Casimir bounds for Ni₁₂ as a cubane inside an eight-membered ring

All 12 sites are Ni²⁺ (s = 1). H = Σ J Sᵢ·Sⱼ over 26 bonds (model values, cm⁻¹):
J = 20 on 1–6, 1–12, 2–6, 2–8, 3–8, 3–10, 4–10, 4–12
J = 10 on 1–5, 2–7, 3–9, 4–11
J = 8 on 5–6, 5–12, 6–7, 7–8, 8–9, 9–10, 10–11, 11–12
J = 4 on 1–2, 1–3, 1–4, 2–3, 2–4, 3–4
Bound E₀, the lowest of its 531,441 energies, by splitting H into solvable pieces.

Bounds are rounded outwards (lower ones down, upper ones up). Gaps, the slack and its shares come from the printed numbers.

If H is a sum of pieces, E₀ is at least the sum of their lowest eigenvalues. S(A) sums the spins on the sites A, so S(A)² = Σ s(s+1) + 2Σ Sᵢ·Sⱼ. Two such spins of sizes a and b, coupled to c (written a ⊗ b → c), have S(A)·S(B) = [c(c+1) − a(a+1) − b(b+1)]/2. Images are under the 8 symmetries generated by (2 4)(6 12)(7 11)(8 10) and (1 2)(3 4)(5 7)(8 12)(9 11).

Minimizing each bond, E₀ ≥ −6×4×1×(1 + 1) − 4×10×1×(1 + 1) − 8×20×1×(1 + 1) − 8×8×1×(1 + 1) = −576. That would need S₁·S(2…6,12) = −6×2 = −12, below its minimum −7.

A star is a site with some of its neighbours. A linear program shares the couplings among stars:
  2 S₁·S(2,3,4,6,12) ≥ −2×1×(5 + 1) = −12; likewise S₂·S(1,3,4,6,8), S₃·S(1,2,4,8,10) and S₄·S(1,2,3,10,12)
  8 S₆·S(1,2,5,7) ≥ −8×1×(4 + 1) = −40; likewise S₈·S(2,3,7,9), S₁₀·S(3,4,9,11) and S₁₂·S(1,4,5,11)
  10 S₁·S(5,6,12) ≥ −10×1×(3 + 1) = −40; likewise S₂·S(6,7,8), S₃·S(8,9,10) and S₄·S(10,11,12)
Pairs in several pieces get their full J: 2×2 = 4 on 1–2, 1–3; 10 + 8 + 2 = 20 on 1–6 (and pairs equivalent by symmetry). So E₀ ≥ −4×12 − 4×40 − 4×40 = −368. No weights do better: ⟨Sᵢ·Sⱼ⟩ = −1 on 1–2, 1–3, 1–5, 5–6; −1.5 on 1–6 (and images) obeys all such inequalities at this energy. But it makes S(1,2,3,4)² = 8 + 2×(−6×1) = −4, below its minimum 0.

Adding triangles and tetrahedra:
  3 S₆·S(1,2,5,7) ≥ −3×1×(4 + 1) = −15; likewise S₈·S(2,3,7,9), S₁₀·S(3,4,9,11) and S₁₂·S(1,4,5,11)
  2 S₁·S(3,6,12) ≥ −2×1×(3 + 1) = −8; likewise S₂·S(4,6,8), S₃·S(1,8,10) and S₄·S(2,10,12)
  6 S₁·S(6,12) ≥ −6×1×(2 + 1) = −18; likewise S₂·S(6,8), S₃·S(8,10) and S₄·S(10,12)
  2 S(1,2,6)² ≥ 0; likewise S(1,4,12)², S(2,3,8)² and S(3,4,10)²
  2.5 S(1,5,6)² ≥ 0 [8 images]
Pairs in several pieces get their full J: 2×2 = 4 on 1–3; 2×5 = 10 on 1–5; 6 + 5 + 4 + 3 + 2 = 20 on 1–6; 5 + 3 = 8 on 5–6 (and pairs equivalent by symmetry). Subtract the squares' s(s+1) terms, 84×2 = 168. So E₀ ≥ −4×15 − 4×8 − 4×18 − 168 = −332. Bicliques such as S(1,2)·S(3,4,6) gain nothing.

S(A)², S(B)² and S(A)·S(B) commute, so mixed pieces are solvable too, bonded or not:
  1.7 S₁·S(3,5,6,12) + 0.35 S(3,5,6,12)² is least at 1 ⊗ 2 → 1: 1.7×(−3) + 0.35×6 = −3 [4 images]
  −0.35 S₅·S(2,3,4,6) + 0.075 S(2,3,4,6)² is least at 1 ⊗ 2 → 3: −0.35×2 + 0.075×6 = −0.25 [8 images]
  −S₁·S(2,7,8) + 0.5 S(2,7,8)² is least at 1 ⊗ 1 → 2: −1 + 0.5×2 = 0 [8 images]
  2.8 S₁·S(5,6,12) + 0.7 S(5,6,12)² is least at 1 ⊗ 2 → 1: 2.8×(−3) + 0.7×6 = −4.2 [4 images]
  5.25 S₆·S(1,2,5) + 0.875 S(1,2,5)² is least at 1 ⊗ 3 → 2: 5.25×(−4) + 0.875×12 = −10.5 [8 images]
  3.85 S₆·S(1,2) + 0.95 S(1,2)² is least at 1 ⊗ 2 → 1: 3.85×(−3) + 0.95×6 = −5.85 [4 images]
  −0.05 S₁·S₇ ≥ −0.05×1×1 = −0.05; likewise S₁·S₁₁, S₂·S₅, S₂·S₉, S₃·S₇, S₃·S₁₁, S₄·S₅ and S₄·S₉
  −2.1 S₆·S₈ ≥ −2.1×1×1 = −2.1; likewise S₆·S₁₂, S₈·S₁₀ and S₁₀·S₁₂
Pairs in several pieces get their full J: 1.9 + 2×1.75 + 4×0.15 − 2×1 = 4 on 1–2; 2×1.7 + 4×0.15 = 4 on 1–3; 2.8 + 2×1.75 + 1.7 + 2×1 = 10 on 1–5; 2×5.25 + 3.85 + 2.8 + 1.7 + 1 + 0.15 = 20 on 1–6; 1.75 − 0.05 − 2×0.35 − 1 = 0 on 1–7; 0.7 + 2×0.15 − 1 = 0 on 1–8; 0.7 − 2×0.35 = 0 on 1–9; 5.25 + 1.4 + 1 + 0.7 − 0.35 = 8 on 5–6; 1.4 + 0.7 − 2.1 = 0 on 6–8 (and pairs equivalent by symmetry). Subtract the squares' s(s+1) terms, 57×2 = 114. So E₀ ≥ −4×3 − 8×0.25 − 4×4.2 − 8×10.5 − 4×5.85 − 8×0.05 − 4×2.1 − 114 = −261.

Any state's mean energy bounds E₀ from above. A collinear state with 6, 8, 10, 12 down frustrates 1–2, 1–3, 1–4, 1–5, 2–3, 2–4, 2–7, 3–4, 3–9, 4–11 and gives −8×20 − 8×8 + 6×4 + 4×10 = −160. In a coupled state Sᵢ acts as gᵢS(A) (projection theorem), with g = 1 at first. Joining A to B adds the energy K times the product S(A)·S(B), where K = Σ J gᵢgⱼ over the bonds between them:
  Align S(2,9) to 2: g = 1/2.
  Align S(6,12) to 2: g = 1/2.
  Align S(8,10) to 2: g = 1/2.
  S(2,9) with S₇, 2 ⊗ 1 → 2: product (6 − 6 − 2)/2 = −1, K = 10×(1/2) = 5, energy −5; g scales by (6 − 1)/6 = 5/6 and 1/6.
  S₄ with S₁₁, 1 ⊗ 1 → 1: product (2 − 2 − 2)/2 = −1, K = 10, energy −10; g scales by 1/2 and 1/2.
  S(2,7,9) with S(4,11), 2 ⊗ 1 → 3: product (12 − 6 − 2)/2 = 2, K = 4×(5/12)×(1/2) = 5/6, energy 5/3; g scales by (6 + 2)/12 = 2/3 and 1/3.
  S₁ with S(6,12), 1 ⊗ 2 → 1: product (2 − 2 − 6)/2 = −3, K = 2×20×(1/2) = 20, energy −60; g scales by (2 − 3)/2 = −1/2 and 3/2.
  S₃ with S(8,10), 1 ⊗ 2 → 1: product (2 − 2 − 6)/2 = −3, K = 2×20×(1/2) = 20, energy −60; g scales by (2 − 3)/2 = −1/2 and 3/2.
  S(2,4,7,9,11) with S(3,8,10), 3 ⊗ 1 → 2: product (6 − 12 − 2)/2 = −4, K = 169/18, energy −338/9; g scales by (12 − 4)/6 = 4/3 and −1/3.
  S(2,3,4,7…11) with S₅, 2 ⊗ 1 → 3: product (12 − 6 − 2)/2 = 2, K = 0, energy 0; g scales by (6 + 2)/12 = 2/3 and 1/3.
  S(1,6,12) with S(2,3,4,5,7…11), 1 ⊗ 3 → 2: product (6 − 2 − 12)/2 = −4, K = 707/81, energy −2828/81.
So E₀ ≤ −5 − 10 + 5/3 − 2×60 − 338/9 − 2828/81 = −16670/81, with S = 2.

method | certified E₀ | relative gap to −224.95
26 bonds | ≥ −576.00 | 156%
+ 288 stars | ≥ −368.00 | 64%
+ 17 triangles and tetrahedra | ≥ −332.00 | 48%
+ 27 bicliques | ≥ −332.00 | 48%
48 pieces as above | ≥ −261.00 | 16%
best mixed pieces found on pairs, ≤ 6 connected sites, stars or bicliques (0.1 s) | ≥ −259.97 | 16%
SDP, ⟨O†O⟩ ≥ 0 for O linear in the spins (13 moments, <0.1 s) | ≥ −322.41 | 43%
SDP, O quadratic (330 moments, 0.2 s) | ≥ −234.62 | 4.3%
collinear | ≤ −160.00 | 29%
coupled | ≤ −205.80 | 8.5%
matrix-product state (80 multiplets kept, S = 3, 2 s) | ≤ −224.95 | 0

Uncertified ⟨Sᵢ·Sⱼ⟩, averaged over images, in the matrix-product state (coupled state in brackets): 0.633 (0.420) on 1–2, 0.315 (0.319) on 1–3, 0.371 (−0.069) on 1–5, −1.290 (−1.065) on 1–6, −0.720 (−0.655) on 5–6. The last split's slack, −224.95 + 261 = 36.05, divides among its pieces by how far their means in that state (from unrounded correlations) exceed their minima:
piece | mean | minimum | share with images
5.25 S₆·S(1,2,5) + 0.875 S(1,2,5)² | −9.33 | −10.5 | 26%
1.7 S₁·S(3,5,6,12) + 0.35 S(3,5,6,12)² | −1.13 | −3 | 21%
−S₁·S(2,7,8) + 0.5 S(2,7,8)² | 0.68 | 0 | 15%
2.8 S₁·S(5,6,12) + 0.7 S(5,6,12)² | −2.95 | −4.2 | 14%
3.85 S₆·S(1,2) + 0.95 S(1,2)² | −4.93 | −5.85 | 10%
−0.35 S₅·S(2,3,4,6) + 0.075 S(2,3,4,6)² | 0.10 | −0.25 | 8%
−2.1 S₆·S₈ | −1.57 | −2.1 | 6%
−0.05 S₁·S₇ | −0.03 | −0.05 | <0.5%